Slowest relaxation of collisions that conserve two charges

N particles react by
A + C ⇌ 2B, k = 1 forward, 1 back
A + D ⇌ B + C, k = 3 forward, 1 back
A + F ⇌ B + E, k = 1 forward, 1 back
B + D ⇌ 2C, k = 3 forward, 1 back
B + F ⇌ C + E, k = 1 forward, 1 back
C + F ⇌ D + E, k = 1 forward, 3 back
at rates k·nn′/N, or k·n(n − 1)/N for like reactants. Bound the master equation's least nonzero decay rate Δ, over all compositions, as N → ∞.

All bounds are rounded outwards (lower ones down, upper ones up). The percentage width comes from the printed bounds.

Write dp/dt = −Hp/N. Detailed balance holds at A:B:C:D:E:F = 3:3:3:1:2:2, so H is similar to a sum of positive terms hᵢⱼ, one for each pair of particles. It conserves n(B) + 2n(C) + 3n(D) − n(E) and n(B) + 2n(C) + 3n(D) + n(F). Two particles: H = [[1,−2], [−1,2]] on AC,BB; H = [[3,−1], [−3,1]] on AD,BC; H = [[1,−1], [−1,1]] on AF,BE; H = [[3,−2], [−3,2]] on BD,CC; H = [[1,−1], [−1,1]] on BF,CE; H = [[1,−3], [−1,3]] on CF,DE; and H = 0 on any other pair. So a pair term has norm 5.

Upper bounds. The fractions obey a′ = −ac − 3ad − af + b² + bc + be, b′ = 2ac + 3ad + af − 2b² − bc − 3bd − be − bf + c² + ce, c′ = −ac + 3ad + b² − bc + 6bd + bf − 2c² − ce − cf + 3de, d′ = −3ad + bc − 3bd + c² + cf − 3de, e′ = af − be + bf − ce + cf − 3de, f′ = −af + be − bf + ce − cf + 3de. Near an equilibrium, linear observables are eigenfunctions up to an error of order 1/√N, so each nonzero eigenvalue x of the linearized dynamics is at least Δ. Among the species present, its matrix is minus the Jacobian. For absent species it is instead minus the rate matrix of one such particle in that background, which counts as lost when a reaction leaves two of them. A search for equilibria with low x gave these examples. By composition A:B:C:D:E:F,
1:0:0:0:0:0 has [[0,0,0,0,0,0], [0,0,0,0,0,0], [0,0,1,0,0,0], [0,0,0,3,0,0], [0,0,0,0,0,0], [0,0,0,0,0,1]], x³(x − 1)²(x − 3) = 0, so Δ ≤ 1.
0:0:0:0:1:0 has [[0,0,0,0,0,0], [0,1,0,0,0,0], [0,0,1,0,0,0], [0,0,0,3,0,0], [0,0,0,0,0,0], [0,0,0,0,0,0]], x³(x − 1)²(x − 3) = 0, so Δ ≤ 1.
0:0:0:0:0:1 has [[1,0,0,0,0,0], [0,1,0,0,0,0], [0,0,1,0,0,0], [0,0,0,0,0,0], [0,0,0,0,0,0], [0,0,0,0,0,0]], x³(x − 1)³ = 0, so Δ ≤ 1.
1:0:0:0:1:0 has [[0,0,0,0,0,0], [0,1,0,0,0,−1], [0,0,2,0,0,0], [0,0,0,6,0,0], [0,0,0,0,0,0], [0,−1,0,0,0,1]]/2, x³(x − 1)²(x − 3) = 0, so Δ ≤ 1.
0:0:0:0:3:4 has [[4,−3,0,0,0,0], [−4,7,−3,0,0,0], [0,−4,7,−9,0,0], [0,0,−4,9,0,0], [0,0,0,0,0,0], [0,0,0,0,0,0]]/7, x³(343x³ − 1323x² + 1449x − 397) = 0, so Δ ≤ 0.4132.
81:27:9:1:324:108 has [[120,−387,54,243,−27,81], [−129,552,−477,−162,18,−54], [6,−159,576,−1377,6,−18], [3,−6,−153,1296,3,−9], [−108,216,216,972,39,−117], [108,−216,−216,−972,−39,117]]/550, x³(831875x³ − 4083750x² + 5733882x − 2268945) = 0, so Δ ≤ 0.6776.

Lower bounds. H² sums products of pair terms that coincide (≥ 0), share one particle (T) or are disjoint (R ≥ 0). If T + tR ≥ κH for n particles and some fixed t, averaging over the n-subsets of N particles gives T + tR(n − 3)/(N − 3) ≥ κH(N − 2)/(n − 2). For large N the left side is at most H², so Δ ≥ κ/(n − 2). For n = 3, κ is the least generalized eigenvalue away from the zero mode. On the classes of connected states on which H acts, leaving out repeated spectra:
AAC,ABB: H = [[2,−2], [−2,2]], T = [[2,−2], [−2,2]], κ = 1
AAD,ABC,BBB: H = [[6,−1,0], [−6,2,−6], [0,−1,6]], T = [[18,−4,6], [−24,9,−30], [6,−5,24]], κ² − 7κ + 11 = 0, κ = (7 − √5)/2
ABD,ACC,BBC: H = [[6,−2,−2], [−3,4,−2], [−3,−2,4]], T = [[21,−6,−8], [−9,10,−4], [−12,−4,12]], 3κ² − 18κ + 26 = 0, κ = (9 − √3)/3
ABF,ACE,BBE: H = [[2,−1,−2], [−1,2,−2], [−1,−1,4]], T = [[3,0,−6], [0,2,−4], [−3,−2,10]], 3κ² − 10κ + 6 = 0, κ = (5 − √7)/3
ACD,BBD,BCC: H = [[4,−2,−2], [−1,8,−2], [−3,−6,4]], T = [[9,−6,−4], [−3,42,−12], [−6,−36,16]], 5κ² − 38κ + 60 = 0, κ = (19 − √61)/5
ACF,ADE,BBF,BCE: H = [[3,−3,−2,−1], [−1,6,0,−1], [−1,0,4,−1], [−1,−3,−2,3]], T = [[6,−12,−6,1], [−4,18,4,−4], [−3,6,10,−4], [1,−12,−8,7]], 8κ³ − 55κ² + 112κ − 70 = 0, κ = 1.278
ADD,BCD,CCC: H = [[6,−1,0], [−6,4,−6], [0,−3,6]], T = [[18,−6,6], [−36,21,−30], [18,−15,24]], κ² − 7κ + 9 = 0, κ = (7 − √13)/2
ADF,BCF,BDE,CCE: H = [[4,−1,−1,0], [−3,3,−3,−2], [−1,−1,7,−2], [0,−1,−3,4]], T = [[6,−2,−6,4], [−6,7,−9,−4], [−6,−3,30,−10], [6,−2,−15,10]], 14κ³ − 103κ² + 202κ − 90 = 0, κ = 0.6314
AFF,BEF,CEE: H = [[2,−1,0], [−2,2,−2], [0,−1,2]], T = [[2,−2,2], [−4,4,−4], [2,−2,2]], κ(κ − 2) = 0, κ = 0
BDD,CCD: H = [[6,−2], [−6,2]], T = [[18,−6], [−18,6]], κ = 3
BDF,CCF,CDE: H = [[4,−2,−1], [−3,4,−3], [−1,−2,4]], T = [[6,−4,0], [−6,10,−9], [0,−6,9]], 5κ² − 20κ + 18 = 0, κ = (10 − √10)/5
BFF,CEF,DEE: H = [[2,−1,0], [−2,2,−6], [0,−1,6]], T = [[2,−2,6], [−4,6,−24], [2,−4,18]], κ² − 4κ + 2 = 0, κ = 2 − √2
That proves nothing.
For n = 4, t = 1, κ is the least generalized eigenvalue away from the zero mode. On the worst classes of connected states on which H acts, leaving out repeated spectra:
AAFF,ABEF,ACEE,BBEE: H = [[4,−1,0,0], [−4,3,−2,−4], [0,−1,3,−2], [0,−1,−1,6]], T + R = [[12,−5,2,4], [−20,13,−4,−24], [4,−2,6,−8], [4,−6,−4,28]], 2κ³ − 19κ² + 52κ − 37 = 0, κ = 1.107
AEFF,BEEF,CEEE: H = [[2,−2,0], [−2,3,−3], [0,−1,3]], T + R = [[4,−6,6], [−6,10,−12], [2,−4,6]], κ² − 4κ + 2 = 0, κ = 2 − √2
AFFF,BEFF,CEEF,DEEE: H = [[3,−1,0,0], [−3,3,−2,0], [0,−2,3,−9], [0,0,−1,9]], T + R = [[6,−4,2,0], [−12,10,−8,18], [6,−8,14,−72], [0,2,−8,54]], κ³ − 10κ² + 24κ − 8 = 0, κ = 0.3961
BFFF,CEFF,DEEF: H = [[3,−1,0], [−3,3,−6], [0,−2,6]], T + R = [[6,−4,6], [−12,14,−30], [6,−10,24]], κ² − 6κ + 6 = 0, κ = 3 − √3
So Δ ≥ 0.198.

Lower bounds on Δ as n grows. Knabe's version uses only the n-particle gap ε and the pair term's norm, and the other columns are κ/(n − 2):
n | largest matrix | gap ε of H ≥ | Knabe (ε − 5)/(n − 2) | t = 0 | t = 1 | t = 100 | seconds
3 | 4 | 2 | none | none | none | none | 0.05
4 | 6 | 2.447 | none | 0.198 | 0.198 | 0.198 | 0.2
5 | 9 | 2.846 | none | 0.269 | 0.269 | 0.269 | 0.3
7 | 18 | 3.684 | none | 0.325 | 0.325 | 0.325 | 0.8
10 | 40 | 4.904 | none | 0.352 | 0.352 | 0.352 | 2

So 0.352 ≤ Δ ≤ 0.4132, a width of 15% of the upper bound. A worst state (uncertified) at n = 10, t = 100 has mean composition 5:<1:3:2:41:49%, against 0:0:0:0:43:57% for the best equilibrium above.